A one-dimensional complex A₄B with contact forces

The real line holds four bosons A of mass 1 and charge −1 and one particle B of mass 4 and charge 4. H = Σpᵢ²/2mᵢ + Σgᵢⱼδ(xᵢ − xⱼ) over ten pairs (ħ = 1), with the charges' products g(AA) = 1 and g(AB) = −4. Is A₄B stable, and where is the bottom E of its spectrum?

Decimal bounds, including those on the margin of stability, are rounded outwards (lower ones down, upper ones up). Percentages come from the printed bounds.

A pair of reduced mass μ has the cusp exp(−κ|x|), with κ = −μg: κ(AA) = −1 × 1/2 = −1/2 and κ(AB) = 4 × 4/5 = 16/5. So AB is bound at −½ × 16/5 × 4 = −32/5.

Hall–Post: the internal kinetic energy is the sum of the pairs' relative ones with weights (mᵢ + mⱼ)/8, and each weight divides that pair's energy. Dropping the AA repulsion leaves E ≥ −4 × (32/5)/(5/8) = −1024/25 = −40.9600.

Barta: E is at least the least Hψ/ψ of any positive ψ. The product ψ of the ten cusps cancels every δ, and decays in each gap at the rate a = Σκ of the pairs spanning it. With vᵢ = −∂ᵢ ln ψ/mᵢ, the three orderings up to reflection have
ordering | a | v | Hψ/ψ = −Σ½mv² | probability
AAAAB | 17/10, 22/5, 81/10, 64/5 | −17/10, −27/10, −37/10, −47/10, 16/5 | −289/200 − 729/200 − 1369/200 − 2209/200 − 512/25 = −2173/50 | 187/2891
AAABA | 17/10, 22/5, 81/10, 17/10 | −17/10, −27/10, −37/10, 8/5, 17/10 | −289/200 − 729/200 − 1369/200 − 128/25 − 289/200 = −37/2 | 1408/2891
AABAA | 17/10, 22/5, 22/5, 17/10 | −17/10, −27/10, 0, 27/10, 17/10 | −289/200 − 729/200 − 729/200 − 289/200 = −509/50 | 1296/2891
The least value, in AAAAB, proves E ≥ −2173/50 = −43.4600. The probabilities go as 1/Πa, halved for AABAA with no separate mirror image, and averaging gives E ≤ −9667/590 ≤ −16.3847.

The v need not be a gradient. Squaring ∂ᵢ + mᵢvᵢ proves E ≥ −max Σ½mv² whenever the separation speeds of two neighbours, before and after their exchange, add up to at least −2g: −2 for AA and 8 for AB. The optimum rounds to this, with v reversed and negated in mirror images.
ordering | v | Σ½mv²
AAAAB | −0.5, −1.5, −2.5, −3.5, 2 | 18.5
AAABA | −1.5, −2.5, −3.5, 1, 3.5 | 18.5
AABAA | −2.5, −3.5, 0, 3.5, 2.5 | 18.5
In AAABA, for instance, AA has 2 × (−1) = −2, AB has 4.5 + 3.5 = 8 with AABAA and BA has 2.5 + 5.5 = 8 with AAAAB. Hence E ≥ −18.5.

For an upper bound, let the rate in a gap depend freely on the two groups that it separates: a = 2.3 for A–A₃B, 11 for B–A₄, 5.1 for A₂–A₂B and 8 for AB–A₃.
ordering | probability, rounded to sum to 1 | v | Σ½mv² | contacts Σga
AAAAB | 0.1049 | −2.3, −2.8, −2.9, −3, 2.75 | 30.40 | 2.3 + 5.1 + 8 − 44 = −28.6
AAABA | 0.5016 | −2.3, −2.8, −2.9, 1.425, 2.3 | 17.48 | 2.3 + 5.1 − 32 − 9.2 = −33.8
AABAA | 0.3935 | −2.3, −2.8, 0, 2.8, 2.3 | 13.13 | 2.3 − 20.4 − 20.4 + 2.3 = −36.2
The unrounded entries give E ≤ −17.0775, and sums of 3, 8 and 24 such functions, with identical particles told apart and then symmetrized, give −17.4440, −17.5049 and −17.5417 (11 s).

Against E ≤ −17.5417, relative gaps are 134% for Hall–Post, 148% for Barta and 5.5% for the unrounded v, whose bound is −18.5 (9 ms). Dropping the AA repulsion lowers that to −26.277. Uncertified, the optimum's multipliers (and the trial state) give probability 0.485 (0.499) to AAABA, 0.303 (0.361) to AABAA and 0.212 (0.140) to AAAAB, while ⟨δ⟩ is 0.94 (1.13) for AA and 2.67 (2.62) for AB.

The same bound on the fragments gives thresholds of at least −15.4727 for A + A₃B, at least −11.5028 for A₂ + A₂B, −32/5 for AB + A₃ and 0 for B + A₄. So A₄B is stable, by at least 2.0690, or about 12% of |E|.